The head of the 2 ← 0 band of ¹²¹Sb¹⁵N

For the ¹Σ⁺ state of ¹²¹Sb¹⁵N, let ρ = r/(1.856 Å) > 0 be the scaled bond length and z = 1 − 1/ρ. At rotational quantum number J, in cm⁻¹,

H_J = 0.3667(−d²/dρ² + J(J + 1)/ρ²) + V, V = 478400z² − 668000z³ − 1077000z⁴ + 1317000z⁵ + 34000000z⁶.

The constant B = 0.3667 belongs to the reduced mass 13.345 u. V was fitted to CCSD(T)/def2-TZVPP energies from 1.63 to 2.10 Å (rms error 5 cm⁻¹ about its unrounded minimum) and made to keep a single well outside that range; the rounded numbers define H_J.

Its eigenvalues are E(v, J), v = 0, 1, …. The R branch has lines R(J) = E(2, J + 1) − E(0, J). Find a J at which they stop rising and turn back, and prove it. All claims are about this model, not about experiment.

Bounds, including derived ones, are rounded outwards (lower ones down, upper ones up). Widths come from the rounded bounds, not all of which are printed.

An uncertified grid solution has rotational constants B₀ = 0.365542 and B₂ = 0.360861. With m = J + 1 the lines are then near 1644.98 + 0.726403m − 0.004681m², highest at J ≈ 76.6. The centrifugal term −4Dm³, with D = 0.3667²/478400 = 2.81×10⁻⁷, moves this to 74.54, and the grid's own lines peak at J = 73. A proof needs opposite signs for

R(73) − R(72) = E(2, 74) − E(2, 73) − E(0, 73) + E(0, 72),
R(74) − R(73) = E(2, 75) − E(2, 74) − E(0, 74) + E(0, 73).

Upper bounds alone decide neither. Sharp lower bounds up to v = 2 need a rough one on v = 3. Sturm's theorem gives V ≥ 366000z² − 3 on z < 1. This Kratzer potential has the exact levels 366000·(1 − g/n²) − 3, with g = 366000/0.3667 = 998091.083 and n = v + ½ + √(g + (J + ½)²). Hence E(3, 72) ≥ 4445.4 (n = 1005.172268), E(3, 73) ≥ 4497.8 (n = 1005.245144), E(3, 74) ≥ 4550.9 (n = 1005.319012) and E(3, 75) ≥ 4604.7 (n = 1005.393873).

At J = 74, the 3 functions ρ^(1121 + k) exp(−1110ρ), k = 0, 1, 2, have Ritz values θ = 2437.47, 3252.18, 4057.13, rounded up. The residuals (H − θᵢ)φᵢ of the Ritz vectors have the Gram matrix

G ≈ [241.3, −53.65, 3.496; −53.65, 951.7, −158.9; 3.496, −158.9, 2282].

The distances to 4550.9 are d = 2113, 1299, 493.8. Lehmann's lower bounds are the eigenvalues of the matrix form of Temple's formula,

θᵢδᵢⱼ − Gᵢⱼ/√(dᵢdⱼ) ≈ [2437.35, 0.03, −0.003; 0.03, 3251.45, 0.20; −0.003, 0.20, 4052.51],

namely E(0, 74) ≥ 2437.34, E(1, 74) ≥ 3251.44 and E(2, 74) ≥ 4052.50.

The table's first two rows take their upper bounds from ρ^1121 to ρ^1123, times exp(−1110ρ), and each later row adds one power at either end. Widths of enclosures are relative to 2B = 0.7334, the spacing of lines near the band's origin. Bounds that are not printed are kept to 7 decimals. Lehmann's times leave out optimizing the Kratzer potential and the exponents.

lower bounds | width of E(0, 74) | width of E(2, 74) | R(73) − R(72) | R(74) − R(73) | time
Kratzer | 7280% | 30900% | [−280, 281] | [−280, 280] | 300 ms
Lehmann, 3 functions | 18% | 631% | [−4.8, 4.8] | [−4.8, 4.8] | 30 ms
Lehmann, 5 functions | 0.011% | 622% | [−4.6, 4.6] | [−4.6, 4.6] | 30 ms
Lehmann, 7 functions | 0.00011% | 0.94% | [0.002, 0.017] | [−0.008, 0.007] | 30 ms
Lehmann, 9 functions | 1.4×10⁻⁵% | 0.054% | [0.00915, 0.00992] | [−0.00118, −0.00034] | 40 ms
Lehmann, 11 functions | 1.4×10⁻⁵% | 0.00042% | [0.0095417, 0.0095481] | [−0.0007524, −0.0007459] | 50 ms
Lehmann, 13 functions | 1.4×10⁻⁵% | 1.4×10⁻⁵% | [0.0095448, 0.0095452] | [−0.0007494, −0.0007490] | 60 ms

Both signs are first decided with 9 functions. The last row gives

J | E(0, J) | E(2, J + 1) | R(J)
72 | [2330.7955039, 2330.7955040] | [4003.2318346, 4003.2318347] | [1672.4363306, 1672.4363308]
73 | [2383.7232697, 2383.7232698] | [4056.1691454, 4056.1691455] | [1672.4458756, 1672.4458758]
74 | [2437.3636932, 2437.3636933] | [4109.8088197, 4109.8088198] | [1672.4451264, 1672.4451266]

So the R branch of ¹²¹Sb¹⁵N turns back at J = 73, about 27.5 cm⁻¹ above the band's origin. The rigid estimate 76.6 is 4 lines too late, and the corrected one, 74.54, is 2 lines too late.

Gaps and ratios use the printed bounds unless stated. Intermediate decimals and uncertified values are each rounded from full precision, but the formula for the lines and both estimates of J use the printed constants.